Valence bonds for a Heisenberg magnet on a graph of six sites and seven bonds

Site i has spin sᵢ and spin vector Sᵢ (ħ = 1). Enclose the lowest level E₀ of total spin 0, for
  (a) H = S₁·S₂ − S₁·S₃ − S₂·S₃ + S₃·S₄ + S₃·S₅ + S₄·S₆ + S₅·S₆, with all spins 1/2
  (b) H = S₁·S₂ + 3S₁·S₃ + 3S₂·S₃ + 3S₃·S₄ + 3S₃·S₅ + 4S₄·S₆ + 4S₅·S₆, with all spins 1/2
  (c) H = 5S₁·S₂ + 2S₁·S₃ + 5S₂·S₃ + 5S₃·S₄ + 5S₃·S₅ + 5S₄·S₆ + 5S₅·S₆, with all spins 1/2
  (d) H = −S₁·S₂ + 2S₁·S₃ + 2S₂·S₃ − S₃·S₄ − S₃·S₅ − S₄·S₆ − S₅·S₆, with all spins 1/2

Bounds, including those on percentages, are rounded outwards (lower ones down, upper ones up). Percentages come from the rounded numbers as printed.

(a) Let (i j) be the singlet ↑ᵢ↓ⱼ − ↓ᵢ↑ⱼ. A basis is a = (1 2)(3 4)(5 6), b = (1 6)(2 3)(4 5), c = (1 2)(3 6)(4 5), d = (1 4)(2 3)(5 6), e = (1 6)(2 5)(3 4). The operator Tᵢⱼ = ½ − 2Sᵢ·Sⱼ is 1 minus the swap, and crossed bonds reduce by (1 3)(2 4) = (1 2)(3 4) + (1 4)(2 3). It turns a, b, c, d, e into
  T₁₂: 2a, −c, 2c, −a, −a
  T₁₃: a + d, b + c, b + c, a + d, −a − b − c − d
  T₂₃: −d, 2b, −b, 2d, −b
  T₃₄: 2a, −e, −a, −a, 2e
  T₃₅: a + c, b + e, a + c, −a − b − c − e, b + e
  T₄₆: a + c, b + d, a + c, b + d, −a − b − c − d
  T₅₆: 2a, −d, −a, 2d, −a
Here H = 3/4 + K/2 with K = −T₁₂ + T₁₃ + T₂₃ − T₃₄ − T₃₅ − T₄₆ − T₅₆, and
  Ka = −7a − 2c
  Kb = b + 2c
  Kc = −3c
  Kd = 4a + c + e
  Ke = 2a − 2b − 3e

The characteristic polynomial is x⁵ + 12x⁴ + 38x³ + 12x² − 63x = x(x − 1)(x + 3)²(x + 7). The lowest root is −7. Hence E₀ = −11/4 = −2.75. The best single pairing, (1 2)(3 5)(4 6), has −9/4, so resonance supplies about 18% of E₀. An eigenvector is 2a + c.

(b) Here H = 21/4 + K/2 with K = −T₁₂ − 3T₁₃ − 3T₂₃ − 3T₃₄ − 3T₃₅ − 4T₄₆ − 4T₅₆, and
  Ka = −26a − 7c
  Kb = −16b − 2c
  Kc = −12c
  Kd = 4a − b + 3c − 21d + 3e
  Ke = 12a + 7b + 7c + 7d − 9e

The characteristic polynomial is x⁵ + 84x⁴ + 2708x³ + 41664x² + 304320x + 838656 = (x + 12)(x + 16)(x + 26)(x² + 30x + 168). The factor x² + 30x + 168 first vanishes at −15 − √57 ≈ −22.55. The lowest root is −26. Hence E₀ = −31/4 = −7.75. The best single pairing, (1 2)(3 5)(4 6), has −6, so resonance supplies about 23% of E₀. An eigenvector is 2a + c.

(c) Here H = 8 + K/2 with K = −5T₁₂ − 2T₁₃ − 5T₂₃ − 5T₃₄ − 5T₃₅ − 5T₄₆ − 5T₅₆, and
  Ka = −42a − 10c + 3d
  Kb = −22b + 3c
  Kc = 3b − 22c
  Kd = 13a + 5c − 27d + 5e
  Ke = 17a + 7b + 7c + 7d − 15e

The characteristic polynomial is x⁵ + 128x⁴ + 6266x³ + 146780x² + 1641925x + 6982500 = (x + 19)(x + 25)(x³ + 84x² + 2095x + 14700). At x = −43.93 − u, x³ + 84x² + 2095x + 14700 is −(u³ + 47.79u² + 504.2947u + 4.46…), which has no zero for u ≥ 0, and at x = −43.92 it has the other sign, about 0.57. The factor x + 25 vanishes at −25 and x + 19 vanishes at −19. So the lowest root lies between −43.93 and −43.92. Hence −13.965 ≤ E₀ ≤ −13.96. The best single pairing, (1 2)(3 5)(4 6), has −45/4, so resonance supplies between 19% and 20% of E₀.

(d) Here H = −1/4 + K/2 with K = T₁₂ − 2T₁₃ − 2T₂₃ + T₃₄ + T₃₅ + T₄₆ + T₅₆, and
  Ka = 6a + 2c
  Kb = −4b − 3c
  Kc = 2c
  Kd = −5a − c − 3d − e
  Ke = −a + 4b + c + d + 3e

The characteristic polynomial is x⁵ − 4x⁴ − 28x³ + 80x² + 160x − 384 = (x − 6)(x − 2)(x + 4)(x² − 8). The factor x² − 8 first vanishes at −2√2 ≈ −2.83. The lowest root is −4. Hence E₀ = −9/4 = −2.25. The best single pairing, (1 6)(2 3)(4 5), has −3/2, so resonance supplies about 33% of E₀. An eigenvector is 2b + c.